Blume–Capel model on the kagome bilayer, with J₁, J₁′, J₂ and D

The infinite kagome bilayer consists of the integer points (x, y, z) with z = 0 or 1, and x and y not both even, with metric R² = x² + xy + y² + z². Each site has a spin S = 0 or ±1, and H = Σ J SᵢSⱼ + Σ D Sᵢ², counting each pair once, with couplings labelled by symmetry class.

class | R² | example | pairs per site
1 | 1 | (1,0,0) to (0,1,0), Δz = 0 | 2
1′ | 1 | (1,0,0) to (1,0,1), Δz = ±1 | 1/2
2 | 2 | (0,1,0) to (1,0,1) | 2

Bound the ground-state energy per site, E₀, for (J₁, J₁′, J₂, D) = (2, 1, −1, 2), (6, 3, −2, 1) and (10, −7, −5, 1).

With spatial averages Q = ⟨S²⟩ and C = ⟨SᵢSⱼ⟩, the energy per site is E = 2J₁C₁ + (1/2)J₁′C₁′ + 2J₂C₂ + DQ. An inequality that holds in every state of a small cluster can be averaged over all the cluster's symmetry images. That makes it a linear constraint on these moments in any configuration, periodic or not. Below, a, b, c, … are the values on a cluster's sites, in order, and brackets give the classes of their pairs. Each step adds a constraint that the last optimum violates, and minimizes E again. The steps were picked from a wider search, with the final certificate known.

For (2, 1, −1, 2), E = 2Q + 4C₁ + (1/2)C₁′ − 2C₂. Term by term, E ≥ −13/2 at the moments (Q, C₁, C₁′, C₂) = (0, −1, −1, 1).
On the pair a (0,1,0), b (1,0,1) [in class 2], the integer N = b−a has ⟨N⟩ = 0 and ⟨N²⟩ = 2Q − 2C₂, so N(N−1) ≥ 0 gives L₁ = Q − C₂ ≥ 0. It was −1 at the last optimum; now linear programming gives E ≥ −9/2 at (0, −1, −1, 0).
On (1,0,0), (1,0,1) [in class 1′], a² + b² + 2ab ≥ 0 in all 3² states, so L₂ = Q + C₁′ ≥ 0. It was −1, but (1, −1, −1, 1) still reaches −9/2.
On the triangle a (1,0,0), b (0,1,0), c (1,1,1) [ab in class 1; ac, bc in 2], (a+b−2c)(a+b−2c−1) ≥ 0 gives L₃ = 3Q + C₁ − 4C₂ ≥ 0. It was −2; now E ≥ −7/2 at (0, −1, 0, −1/4).
On (1,0,0), (0,1,0) [in class 1], a² + b² + 2ab ≥ 0 in all 3² states, so L₄ = Q + C₁ ≥ 0. It was −1, but (1, −1, −1, 1/2) still reaches −7/2.
On (1,0,0), (0,1,0), (1,1,0) [all pairs in class 1], a² + b² + c² + 2ab + 2ac + 2bc ≥ 0 in all 3³ states, so L₅ = Q + 2C₁ ≥ 0. It was −1; now E ≥ −7/4 at (1, −1/2, −1, 5/8).
On the sites of L₃, ab − ac − bc ≥ −1 in all 3³ states, so L₆ = 1 + C₁ − 2C₂ ≥ 0. It was −3/4; now E ≥ −1 at (4/7, −2/7, −4/7, 5/14).
The certificate is E + 1 = (1/2)L₂ + (3/2)L₅ + L₆, in which no term is negative. From above, a search of periodic cells suggests S = −1 at (1,0,0), (0,1,1); S = +1 at (0,1,0), (1,0,1); otherwise S = 0, with periods (2,0,0), (0,2,0) (6-site cell). Per cell SᵢSⱼ sums to −4 over 12, −2 over 3 and 4 over 12 pairs, and the moments are (2/3, −1/3, −2/3, 1/3), so E₀ = −1.
Relative to the ordering energy (a uniformly random configuration’s energy minus this one’s), 4/3 + 1 = 7/3, the gap went 236%, 150%, 150%, 107%, 107%, 32%, 0, and dropping one constraint reopens it to 9.2% (L₂), 64% (L₅) or 32% (L₆).

For (6, 3, −2, 1), E = Q + 12C₁ + (3/2)C₁′ − 4C₂. With L₁ to L₆, E ≥ −15/2 at (1, −1/2, −1, 1/4).
On the sites of L₅, ab + ac + bc ≥ −1 in all 3³ states, so L₇ = 1 + 3C₁ ≥ 0. It was −1/2; now E ≥ −35/6 at (1, −1/3, −1, 1/3).
The certificate is E + 35/6 = L₂ + 2L₆ + (10/3)L₇ + (1/2)(1 + C₁′). Take S = −1 where x + y + z ≡ 0 mod 2; otherwise S = +1 (6-site cell). Per cell SᵢSⱼ sums to −4 over 12, −3 over 3 and 4 over 12 pairs, which matches the optimum, so E₀ = −35/6.
Relative to the ordering energy, 2/3 + 35/6 = 13/2, the gap went 26%, 0, and dropping one constraint reopens it to 5.1% (L₂), 21% (L₆) or 26% (L₇). For general couplings the multipliers are D on L₂, −J₂ on L₆, (2J₁ + J₂)/3 on L₇ and (J₁′ − 2D)/2 on (1 + C₁′). Varying J₂ alone, the proof holds for −12 ≤ J₂ ≤ 0.

For (10, −7, −5, 1), E = Q + 20C₁ − (7/2)C₁′ − 10C₂. With L₁ to L₇, E ≥ −77/6 at (2/3, −1/3, 1, 1/3).
On (1,0,0), (0,1,0), (1,0,1) [ab in 1; ac in 1′; bc in 2], (a+b−2c)(a+b−2c−1) ≥ 0 gives L₈ = 3Q + C₁ − 2C₁′ − 2C₂ ≥ 0. It was −1; now E ≥ −25/2 at (1, −1/3, 1, 1/3).
On a (1,0,0), b (0,1,0), c (1,1,0), d (1,0,1), e (0,1,1), f (1,1,1) [ab, ac, bc, de, df, ef in 1; ad, be, cf in 1′; ae, af, bd, bf, cd, ce in 2], N = a+b+c−d−e−f has ⟨N⟩ = 0 and ⟨N²⟩ = 6Q + 12C₁ − 6C₁′ − 12C₂, so N(N−1) ≥ 0 gives L₉ = Q + 2C₁ − C₁′ − 2C₂ ≥ 0. It was −4/3; now E ≥ −47/6 at (1, −1/3, −1/3, 1/3).
The certificate is E + 47/6 = (3/2)L₆ + (23/6)L₇ + (7/2)L₉ + (5/2)(1 − Q). Take S = +1 at (0,1,0), (1,0,1); otherwise S = −1, with periods (2,0,0), (0,2,0) (6-site cell). Per cell SᵢSⱼ sums to −4 over 12, −1 over 3 and 4 over 12 pairs, which matches the optimum, so E₀ = −47/6.
Relative to the ordering energy, 2/3 + 47/6 = 17/2, the gap went 59%, 55%, 0, and dropping one constraint reopens it to 12% (L₆), 23% (L₇) or 55% (L₉). For general couplings the multipliers are (J₁′ − 2J₂)/2 on L₆, (4J₁ + J₁′ + 2J₂)/6 on L₇, −J₁′/2 on L₉ and (−J₁′ − 2D)/2 on (1 − Q). Varying D alone, the proof holds for D ≤ 7/2. Above 7/2 the structure is beaten by S = −1 at (1,0,0), (0,1,1); S = +1 at (0,1,0), (1,0,1); otherwise S = 0, with periods (2,0,0), (0,2,0) (6-site cell), with moments (2/3, −1/3, −2/3, 1/3).

The searches whose results were kept took 0.3 s.